Ground-state phase diagram of the hard-core lattice gas on the trellis lattice

The infinite trellis lattice has sites (0,0), (0,1), repeated with periods (2,0) and (1,2), with metric R² = x² + 3y². Each site has an occupation n = 0 or 1, and H = Σ V nᵢnⱼ − Σ μ nᵢ, counting each pair once, with couplings labelled by symmetry class. No two particles may form a pair of class 1.

class | R² | example | pairs per site
1 | 3 | (0,0) to (0,1) | 1/2
2 | 4 | (1,−1) to (0,0) | 1
2′ | 4 | (0,0) to (2,0) | 1
3 | 7 | (0,0) to (2,1) | 1

Bound the ground-state energy per site, E₀, for all real V₂, V₂′, V₃ and μ.

With spatial averages θ = ⟨n⟩ and P = ⟨nᵢnⱼ⟩, the energy per site is E = −μθ + V₂P₂ + V₂′P₂′ + V₃P₃. An inequality that holds in every state of a small cluster can be averaged over all the cluster's symmetry images. That makes it a linear constraint on these moments in any configuration, periodic or not. Below, a, b, c, … are the values on a cluster's sites, in order, and brackets give the classes of their pairs.

On the right triangle a (0,0), b (2,0), c (0,1) [ac excluded; ab in class 2′; bc in 3], the integer N = a−b+c has ⟨N⟩ = θ and ⟨N²⟩ = 3θ − 2P₂′ − 2P₃, so N(N−1) ≥ 0 gives L₁ = θ − P₂′ − P₃ ≥ 0.
On the equilateral triangle a (1,−1), b (0,0), c (2,0) [ab, ac in 2; bc in 2′], (b+c−a)(b+c−a−1) ≥ 0 gives L₂ = θ − 2P₂ + P₂′ ≥ 0.
On the sites of L₂, (a+b+c−1)(a+b+c−2) ≥ 0 gives L₃ = 1 − 3θ + 2P₂ + P₂′ ≥ 0.
On the rectangle a (0,0), b (2,0), c (0,1), d (2,1) [ac, bd excluded; ab, cd in 2′; ad, bc in 3], N = a+b+c+d has ⟨N⟩ = 4θ and ⟨N²⟩ = 4θ + 4P₂′ + 4P₃, so (N−1)(N−2) ≥ 0 gives L₄ = 1 − 4θ + 2P₂′ + 2P₃ ≥ 0.
On a (0,0), b (0,1), c (2,1), d (−1,2), e (1,2), add these lines, whose means follow the arrows:
  a − (b + d + e) → −2θ
  2ce + bd + be → 4P₂
  de → P₂′
  −2ac → −2P₃
  ad − ae → 0, in a further class 5, with R² = 13
Over 24 allowed states the least sum is −1, so L₅ = 1 − 2θ + 4P₂ + P₂′ − 2P₃ ≥ 0.
On a (−1,−1), b (1,−1), c (−2,0), d (0,0), e (2,0), f (−2,1), g (0,1), k (2,1), l (−1,2), m (1,2), o (−1,3), p (1,3), r (0,4), add:
  −(a + b + d + f + k) → −5θ
  ac + ad + bd + be + fl + gl + gm + km + or + pr → 10P₂
  ab − op → 0, in class 2′
  −(cg + eg) − 2(lp + mo) → −6P₃
  fo + kp − (lr + mr) → 0, in class 5
Over 1,944 allowed states the least sum is −3, so L₆ = 3 − 5θ + 10P₂ − 6P₃ ≥ 0.
On a (−1,−1), b (1,−1), c (3,−1), d (−2,0), e (0,0), f (2,0), g (4,0), k (−2,1), l (0,1), m (2,1), o (4,1), p (−1,2), r (1,2), s (3,2), t (−1,3), u (1,3), v (3,3), add:
  2u − (e + f) − 2b − 3(a + c + p + s) − 4r → −18θ
  5(ae + cf) + 4(lr + mr) + 3(ad + cg + kp + lp + ms + os) + 2(be + bf) → 40P₂
  ab + bc + pr + rs − 2(ef + lm + tu + uv) → −4P₂′
  −2(ek + fo + pu + rt + rv + su) − 3(dl + em + fl + gm) → −24P₃
  2(kt + ov) − 2(ak + co) → 0, in class 5
  2ac − (km + lo) → 0, in a further class 6, with R² = 16
Over 17,496 allowed states the least sum is −12, so L₇ = 6 − 9θ + 20P₂ − 2P₂′ − 12P₃ ≥ 0.
On a cluster of 19 sites, optimized weights (not listed), checked on all 69,984 allowed states, give L₈ = 13 − 21θ + 41P₂ − 3P₂′ − 24P₃ ≥ 0.

These, with the obvious P₂ ≥ 0, P₂′ ≥ 0 and P₃ ≥ 0, enclose a polytope with 15 vertices. As E is linear, its least value at a vertex bounds E₀ from below.

vertex | k with Lₖ = 0 | θ | P₂ | P₂′ | P₃ | E
I | 1, 3, 4 | 1/2 | 0 | 1/2 | 0 | (V₂′ − μ)/2
II | 1, 2 | 0 | 0 | 0 | 0 | 0
III | 1, 2, 4 | 1/2 | 1/2 | 1/2 | 0 | (V₂ + V₂′ − μ)/2
IV | 1, 2, 3, 4, 5, 6 | 1/2 | 1/4 | 0 | 1/2 | (V₂ + 2V₃ − 2μ)/4
V | 4 | 1/4 | 0 | 0 | 0 | −μ/4
VI | 3, 4, 5 | 1/3 | 0 | 0 | 1/6 | (V₃ − 2μ)/6
VII | 2, 4 | 1/4 | 1/8 | 0 | 0 | (V₂ − 2μ)/8
VIII | 1, 5 | 1/4 | 0 | 0 | 1/4 | (V₃ − μ)/4
IX | 3, 5, 6 | 3/8 | 0 | 1/8 | 3/16 | (2V₂′ + 3V₃ − 6μ)/16
X | 1, 5, 6 | 1/3 | 0 | 1/9 | 2/9 | (V₂′ + 2V₃ − 3μ)/9
XI | 3, 6, 7, 8 | 2/5 | 0 | 1/5 | 1/6 | (6V₂′ + 5V₃ − 12μ)/30
XII | 1, 6, 7 | 3/8 | 0 | 3/16 | 3/16 | (3V₂′ + 3V₃ − 6μ)/16
XIII | 1, 3, 6, 8 | 13/29 | 2/29 | 6/29 | 7/29 | (2V₂ + 6V₂′ + 7V₃ − 13μ)/29
XIV | 1, 3, 7, 8 | 4/9 | 0 | 1/3 | 1/9 | (3V₂′ + V₃ − 4μ)/9
XV | 1, 6, 7, 8 | 7/17 | 1/34 | 7/34 | 7/34 | (V₂ + 7V₂′ + 7V₃ − 14μ)/34

Periodic structures realize these:
I: particles only where y ≡ 0 mod 2 (2-site cell).
II: the empty lattice.
III: particles only where x + y ≡ 0 mod 2 (4-site cell).
IV: particles only where 2x − y ≡ 0, 3 mod 8 (4-site cell).
V: particles only where 2x − y ≡ 0 mod 8 (4-site cell).
VI: particles only where 2x − y ≡ 0, 1 mod 6 (6-site cell).
VII: particles only at (1,−1), (0,0), with periods (4,0), (2,4) (8-site cell).
VIII: particles only at (0,0), (2,1), with periods (4,0), (2,4) (8-site cell).
IX: particles only where 2x − 7y ≡ 0, 1, 4, 17, 20, 21 mod 32 (16-site cell).
X: particles only at (0,−3), (0,0), (4,0), (2,1), (−1,2), (1,3), with periods (6,0), (3,6) (18-site cell).
XI: particles only where 12x + y ≡ 0, 2, 5, 9, 10, 15, 16, 20, 23, 25, 26, 29 mod 30 (30-site cell).
XII: particles only at (0,−3), (2,−3), (−2,0), (0,0), (2,0), (4,1), (−1,2), (1,2), (3,3), (5,3), (0,4), (2,5), with periods (8,0), (4,8) (32-site cell).

No structure was found for XIII, XIV or XV, so the bounds do not meet everywhere. At μ = 34, V₂ = 71, V₂′ = −6, V₃ = −43, for example, XV and XI give −22 ≤ E₀ ≤ −659/30, a gap of 0.089% of the range of the realized vertices' energies, −659/30 to 31/2. A realized vertex is a ground state wherever no adjacent vertex (in brackets) is lower, for example:
X: 9V₂ + 10V₃ ≥ 4V₂′ + 6μ (IV), V₃ + 3μ ≥ 4V₂′ (VIII), 2V₂′ ≥ 5V₃ + 6μ (IX), 11V₂′ ≥ 5V₃ + 6μ (XII).
XI: 5V₃ + 6μ ≥ 18V₂′ (IX), 5V₃ + 6μ ≥ 3V₂′ (XII), 60V₂ + 6V₂′ + 65V₃ ≥ 42μ (XIII), 12V₂′ ≥ 5V₃ + 4μ (XIV), 15V₂ + 3V₂′ + 20V₃ ≥ 6μ (XV).
XII: 5V₃ + 6μ ≥ 11V₂′ (X), 3V₂′ ≥ 5V₃ + 6μ (XI), 21V₂′ ≥ 11V₃ + 10μ (XIV), 8V₂ + 5V₂′ + 5V₃ ≥ 10μ (XV).

The last table starts from the box in which each moment has its own range, and admits the Lₖ by cluster size. It counts the region's vertices and those that a structure realizes. The searches whose results were kept took 3 s.

inequalities | vertices | realized | relative volume
none | 16 | 1 | 476
up to 3 sites | 10 | 3 | 6.88
up to 4 sites | 8 | 7 | 1.01
up to 5 sites | 9 | 8 | 1.001
up to 13 sites | 11 | 10 | 1.00004
up to 17 sites | 14 | 12 | 1.000004
up to 19 sites | 15 | 12 | 1.000000